Is there a complete gap above band 1 of an oblique lattice with plane group p1?

An atom in the infinite continuum has H = −∇² + V with

V = 2 sin x − 1.5 cos y − 1.5 cos(x − y).

The coordinates are the phases bᵢ·r of the cell's reciprocal basis, so ∇² = ∂x² + 0.5∂x∂y + 2∂y², with energies in units of ħ²b₁²/2m. Reciprocal vectors G = (h, j) have integer entries, and |G|² = h² + 0.5hj + 2j². Bound Δ = min E₂(k) − max E₁(k), over the whole Brillouin zone of the primitive cell. Γ is the point k = 0.

Bounds are rounded outwards (lower ones down, upper ones up), and squared distances are rounded up. Percentages and bounds on Δ come from the printed numbers, unless marked “before rounding” or “by slope”.

Term by term V ≥ −(2×1 + 1.5×1 + 1.5×1) = −5, and subdividing the cell proves V ≥ v = −4.35. Treated as separate oscillators (uncertified), the wells give Δ ≈ 2.2.

well at (in units of π) | per primitive cell | V | curvatures κ | quanta √(2κ) | lowest level
(1.63, 1.82) | 1 | −4.34 | 2.31, 5.18 | 2.15, 3.22 | −1.66

Symmetry and time reversal leave 1/2 of the zone, a polygon with corners (4/31, −16/31), (−4/31, 16/31), (19/31, −14/31), (12/31, 14/31) and (12/31, −17/31), where |k|² ≤ 20/31. Plane waves up to a cutoff give upper bounds. On the rest H(k) ≥ d(G) = (|G| − |k|max)² − 4.35. If every d exceeds 0, subtracting Σ V|G⟩⟨G|V/(d) over them (Schur) gives a lower matrix, whose levels below 0 are lower bounds at every k. Where a coarse search puts the edges, the two matrices give:

G² up to | waves | least d | E₁ at (1/2, −1/2) | E₂ at (1/2, 0)
5 | 13 | (√7 − 0.803)² − 4.35 ≈ −1.0 | ≤ −1.75, no lower bound | ≤ −0.07, no lower bound
10 | 27 | (√12.5 − 0.803)² − 4.35 ≈ 3.1 | [−1.901, −1.882] | [−0.216, −0.197]
20.5 | 51 | (√22.5 − 0.803)² − 4.35 ≈ 11.2 | [−1.89010, −1.88958] | [−0.20377, −0.20367]
41 | 97 | (√45 − 0.803)² − 4.35 ≈ 30.5 | [−1.88992, −1.88991] | [−0.20373, −0.20372]

With 97 waves, the symmetry points and corners show that Δ ≤ −0.2 + 1.89 = 1.69:

k | levels for V = 0 | E₁ | E₂
Γ | 0, 1 (×2) | [−1.95, −1.94] | [−0.14, −0.13]
(1/2, 0) | 1/4 (×2) | [−1.94, −1.93] | [−0.21, −0.20]
(0, 1/2) | 1/2 (×2) | [−1.90, −1.89] | [−0.16, −0.15]
(1/2, −1/2) | 5/8 (×2) | [−1.89, −1.88] | [−0.15, −0.14]
(4/31, −16/31) | 16/31 (×2) | [−1.90, −1.89] | [−0.16, −0.15]
(19/31, −14/31) | 20/31 (×3) | [−1.90, −1.89] | [−0.16, −0.15]

In between, use that H(k) − |k|² is affine in k. Cut the domain into six cells and freeze the lowest state of each centre. Its energy is at least E₁ and convex in k, so the corners prove E₁ ≤ −1.52:

corners | top Ritz value there
(0, 0), (−4/31, 16/31), (12/31, 14/31) | −1.72, −1.77, −1.74
(4/31, −16/31), (0, 0), (8/31, −1/31) | −1.65, −1.88, −1.87
(4/31, −16/31), (19/31, −14/31), (8/31, −1/31) | −1.75, −1.79, −1.77
(4/31, −16/31), (19/31, −14/31), (12/31, −17/31) | −1.82, −1.82, −1.88
(8/31, −1/31), (0, 0), (12/31, 14/31) | −1.89, −1.84, −1.64
(8/31, −1/31), (19/31, −14/31), (12/31, 14/31) | −1.91, −1.55, −1.52

For E₂, cut the domain afresh, and in each cell add to the lower matrix a large multiple of the projector on the centre's lowest state. That has rank one, so the least eigenvalue μ is still at most E₂. For any point c, μ − |k − c|² is concave in k, so its least value at the corners bounds the whole cell. With rounded entries this gives E₂ ≥ −0.73:

corners | μ there | c | squared distance to c | least difference
(0, 0), (−4/31, 16/31), (12/31, 14/31) | −0.21, −0.17, −0.29 | (0.22, 0.25) | 0.21, 0.22, 0.13 | −0.42
(4/31, −16/31), (0, 0), (8/31, −1/31) | −0.31, −0.14, −0.21 | (0.18, −0.32) | 0.09, 0.21, 0.19 | −0.40
(4/31, −16/31), (19/31, −14/31), (8/31, −1/31) | −0.29, −0.17, −0.18 | (0.18, −0.33) | 0.08, 0.20, 0.20 | −0.38
(4/31, −16/31), (19/31, −14/31), (12/31, −17/31) | −0.20, −0.22, −0.16 | (0.39, −0.48) | 0.08, 0.06, 0.01 | −0.28
(8/31, −1/31), (0, 0), (12/31, 14/31) | −0.18, −0.21, −0.35 | (0.24, 0.27) | 0.19, 0.24, 0.11 | −0.46
(8/31, −1/31), (19/31, −14/31), (12/31, 14/31) | −0.20, −0.28, −0.36 | (0.49, 0.02) | 0.07, 0.44, 0.37 | −0.73

Conversely, E₁ ≥ −1.889919 at (1/2, −1/2) and E₂ ≤ −0.203724 at (1/2, 0), so Δ ≤ 1.686195. The slack is the distance to that, as a share of its size. Now bisect the worst cell repeatedly, each half keeping its parent's bound if that is better. Here the corner values and distances aren't rounded. For comparison, the last column uses only that √(E + 4.35) has slope at most 1 in k, with at least as many cells.

cells | max E₁ ≤ | min E₂ ≥ | Δ ≥ | slack | time | Δ ≥, by slope
3 + 3 | −1.12 | −1.01 | 0.11 | 93% | 48 ms | −5.02
6 + 6 | −1.52 | −0.71 | 0.81 | 52% | 0.1 s | −2.93
24 + 24 | −1.824 | −0.232 | 1.592 | 5.6% | 0.6 s | −0.07
100 + 100 | −1.8847 | −0.2038 | 1.6809 | 0.31% | 2.7 s | 0.86
400 + 100 | −1.889862 | −0.203732 | 1.686130 | 0.0039% | 4.7 s | 1.31

So 1.686130 ≤ Δ ≤ 1.686195, and the gap is complete. Before rounding, the cutoff's uncertainty in the two levels behind the upper bound makes up under 1% of this interval. Discarding the cells whose bounds rule them out puts the minimum within 0.0057 of (1/2, 0), up to symmetry. The oscillator estimate is about 1.3 times the gap.

The same proof at other depths gives:

V scaled by | max E₁ | min E₂ | Δ
0.25 | [0.17, 0.18] | [0.39, 0.41] | [0.21, 0.24]
0.5 | [−0.46, −0.44] | [0.35, 0.37] | [0.79, 0.83]
0.75 | [−1.15, −1.14] | [0.15, 0.16] | [1.29, 1.31]
1 | [−1.889919, −1.889862] | [−0.203732, −0.203724] | [1.686130, 1.686195]